Weighted clusters for the spin-1/2 Heisenberg model on a four-coordinated trigonal net, J = (1, 1, 1)

Spins 1/2 sit on an infinite four-coordinated trigonal net. Its 3D cell has twelve sites (A1 to A12), and A11(1,1,−1) is A11 shifted by (1,1,−1) cells. Each cell's 24 bonds form three symmetry classes:
class 1, J₁ = 1: A1–A4, A1–A8, A2–A3, A2–A12, A3–A5, A4–A6, A5–A9, A6–A7, A7–A10, A8–A10, A9–A11, A11–A12 (making hexagons)
class 2, J₂ = 1: A1–A11(1,1,−1), A2–A6(0,1,1), A3–A7(1,1,0), A4–A12(1,0,0), A5–A10(1,0,1), A8–A9(0,1,0) (making dimers)
class 3, J₃ = 1: A1–A2, A3–A4(0,0,1), A5–A6, A7–A9(0,0,−1), A8–A12(0,0,−1), A10–A11 (making dimers)
H = Σ J Sᵢ·Sⱼ counts each bond once, with ħ = 1. Bound the ground-state energy per site, e.

Bounds are rounded outwards (lower ones down, upper ones up), and a tiny safety margin can shift even round values. Unless stated otherwise, gaps and percentages come from the printed numbers.

Let c₁, c₂, c₃ be the means of ⟨S·S⟩ over each class. Then e = c₁ + 0.5 c₂ + 0.5 c₃. Adding angular momenta shows 2c₁ + c₂ + c₃ ≥ −3/2 on a four-arm star (A1, A2, A4, A8, A11(1,1,−1)). Multiplying by 0.5 gives e ≥ −0.7500.

Any state bounds e from above. These repeat a unit along the given cell vectors, perhaps with commuting or disjoint gates on top, so that interval arithmetic can evaluate them on the infinite lattice.
optimized unit | repeated by | e ≤
twelve unentangled spins | (1,0,0) (0,1,0) (0,0,1) | −0.5 + 10⁻⁶
twelve spins with 24 commuting gates exp(−iθSᶻSᶻ), one a bond, in local axes | (1,0,0) (0,1,0) (0,0,1) | −0.6394
one 12-site cluster | (1,0,0) (0,1,0) (0,0,1) | −0.5924
one 12-site cluster joined by three 4-site gates | (1,0,0) (0,1,0) (0,0,1) | −0.6392

For Anderson's cluster bound, spread one cell's total couplings, 12 for c₁, 6 for c₂ and 6 for c₃, over the matching terms in a cluster, to make an operator W. Averaged over its symmetry copies, ⟨W⟩ = 12e in the ground state, so e ≥ λ/12 for its lowest eigenvalue λ. The weights can be tuned, and other terms added with weights that cancel over equivalent places, since neither changes that average. These are five of 46 clusters tried with tuned weights, each the best trade-off of bound and simplicity in its size range, except III, picked as a weaker contrast:
I, A1 with its four neighbours and one further site: A1, A8, A2, A4, A11(1,1,−1), A3(0,0,−1)
II, a class-3 bond with its six neighbours: A1, A2, A3, A8, A4, A12, A6(0,1,1), A11(1,1,−1)
III, a class-2 bond with four of its six neighbours and four further sites: A1, A11(1,1,−1), A4, A9(1,1,−1), A2, A10(1,1,−1), A3(0,0,−1), A7(1,1,0), A3, A7(1,1,−1)
IV, a class-1 bond with its six neighbours and three further sites: A1, A4, A3(0,0,−1), A2, A6, A8, A11(1,1,−1), A12(1,0,0), A3, A5, A12
V, A1 with its four neighbours and eight further sites: A1, A8, A2, A4, A11(1,1,−1), A3(0,0,−1), A3, A12(0,0,−1), A12, A6, A10, A9(0,1,0), A9(1,1,−1)

The table has certified lower bounds on e, with the number of free weights in brackets. The gap is from a row's best bound to the best trial state's energy, relative to that energy's magnitude, 0.6394.
cluster | sites | bonds by class | equal weights | tuned weights | added pair terms | added four-site terms | gap | seconds
I | 6 | 2+1+2 | −0.8021 | −0.7501 (2) | −0.7501 (3) | none free | 17% | <0.1
II | 8 | 4+2+1 | −0.7501 | −0.7501 (1) | none free | none free | 17% | 0.2
III | 10 | 4+3+4 | −0.8997 | −0.8583 (3) | −0.8576 (6) | −0.8573 (24) | 34% | 0.6
IV | 11 | 6+2+3 | −0.8152 | −0.7377 (8) | −0.7223 (26) | not run | 13% | 1
V | 13 | 7+2+3 | −0.8036 | −0.7262 (9) | −0.7078 (39) | not run | 11% | 11
On V, tuned weights close 47% of the gap from −0.8036 and added pair terms 11%. The 8 sites of II beat the 10 of III by 0.1072.

Number the sites of V from 1 to 13. Each row's terms share its weight evenly.
for | terms | equal weight | mean in a ground state of that W | tuned weight
c₁ | 1–2 | 12/7 | −0.182 | 5
c₁ | 1–4 | 12/7 | −0.210 | 3.4
c₁ | 2–11 | 12/7 | −0.308 | 1.6
c₁ | 3–7 | 12/7 | −0.462 | 0.5
c₁ | 3–9 | 12/7 | −0.462 | 0.5
c₁ | 4–10 | 12/7 | −0.430 | 0.5
c₁ | 5–13 | 12/7 | −0.461 | 0.5
c₂ | 1–5 | 3 | −0.493 | 3.9
c₂ | 2–12 | 3 | −0.533 | 2.1
c₃ | 1–3 | 2 | −0.256 | 3.7
c₃ | 2–8 | 2 | −0.349 | 1.8
c₃ | 4–6 | 2 | −0.521 | 0.5
Equal weights let c₁ be −0.462 on 3–9 but −0.182 on the equivalent 1–2. Tuning gives these two terms the weights 0.50 and 5.0, and both means become −0.342 in a mixture of the tuned W's lowest states. For total Sᶻ = 1/2, 3/2, 5/2, 7/2, 9/2, W's lowest levels are −8.7142, −8.7142, −8.7142, −7.9222, −6.9112, and no other sector goes below the least of them. With these rounded weights, interval Cholesky factorization proves W ≥ −8.7142, so e ≥ −0.7262.

That optimum still tells apart operators that the lattice makes equivalent. Added terms equalize the sets (a), (b) and (c) in turn, each the best of up to four tried, using 13 of the 30 further free weights.
set | added terms | mean just before its turn | weight
(a) | S·S on 1–6 | 0.180 | −0.99
(a) | S·S on 1–7 | 0.179 | −1.3
(a) | S·S on 2–3 | 0.211 | 1.34
(a) | S·S on 8–11 | 0.250 | 0.86
(a) | S·S on 9–11 | 0.233 | 0.09
(b) | S·S on 1–8 | 0.209 | −0.58
(b) | S·S on 1–9 | 0.181 | −1.62
(b) | S·S on 3–4 | 0.233 | 1.81
(b) | S·S on 6–10 | 0.247 | 0.34
(b) | S·S on 7–10 | 0.241 | 0.05
(c) | S·S on 1–10 | 0.156 | −1.04
(c) | S·S on 1–11 | 0.193 | −0.51
(c) | S·S on 2–4 | 0.201 | 0.9
(c) | S·S on 6–8 | 0.223 | 0.12
(c) | S·S on 7–9 | 0.248 | 0.48
(c) | S·S on 10–11 | 0.209 | 0.05
The twelve earlier weights are now 5.68, 4.12, 1.39, 0.06, 0.04, 0.16, 0.55, 4.51, 1.49, 4.34, 1.48, 0.18. With this rounding, W ≥ −8.5373, so e ≥ −0.7115, a gain of 0.0147. With unrounded weights, the three steps bring 39%, 33% and 27% of the gain (99% in all, owing to rounding). The table's −0.7078 comes from a separate certificate, with all 39 free weights tuned to seven decimals.

The best lower bound is the table's entry for V with added pair terms, whose certificate isn't printed. So −0.7078 ≤ e ≤ −0.6394, which is 0.1394 to 0.2078 below the unentangled state's −0.5. Quantum Monte Carlo on 1152 sites at temperature 1/40 gives an uncertified −0.6547 ± 0.0001, 78% of the way from the lower bound to the upper.
uncertified mean | optimum of cluster V | best trial state | difference × coefficient in e
c₁ | −0.3375 | −0.3197 | 0.0178
c₂ | −0.3776 | −0.3197 | 0.0290
c₃ | −0.3629 | −0.3197 | 0.0216
The last column adds up to 0.0684, which is cluster V's gap.

Retuning cluster V, without added terms, at other values of J₃ gives these bounds, beside its uncertified means:
J₃ | e ≥ | c₁ | c₂ | c₃
0.25 | −0.6233 | −0.39 | −0.43 | −0.18
0.5 | −0.6497 | −0.38 | −0.42 | −0.24
0.75 | −0.6842 | −0.36 | −0.42 | −0.31
1.25 | −0.7749 | −0.32 | −0.39 | −0.42
1.5 | −0.8300 | −0.30 | −0.37 | −0.46
2 | −0.9564 | −0.25 | −0.32 | −0.54
Used as a trial state at another J₃, the original ground state has energy e + (0.5 c₃)(J₃ − 1), which can't be below that row's bound. Since e ≤ −0.6394, J₃ = 2 gives c₃ ≥ (−0.9564 + 0.6394)/0.5 ≥ −0.634 and J₃ = 0.25 gives c₃ ≤ (−0.6233 + 0.6394)/(−0.375) ≤ −0.042.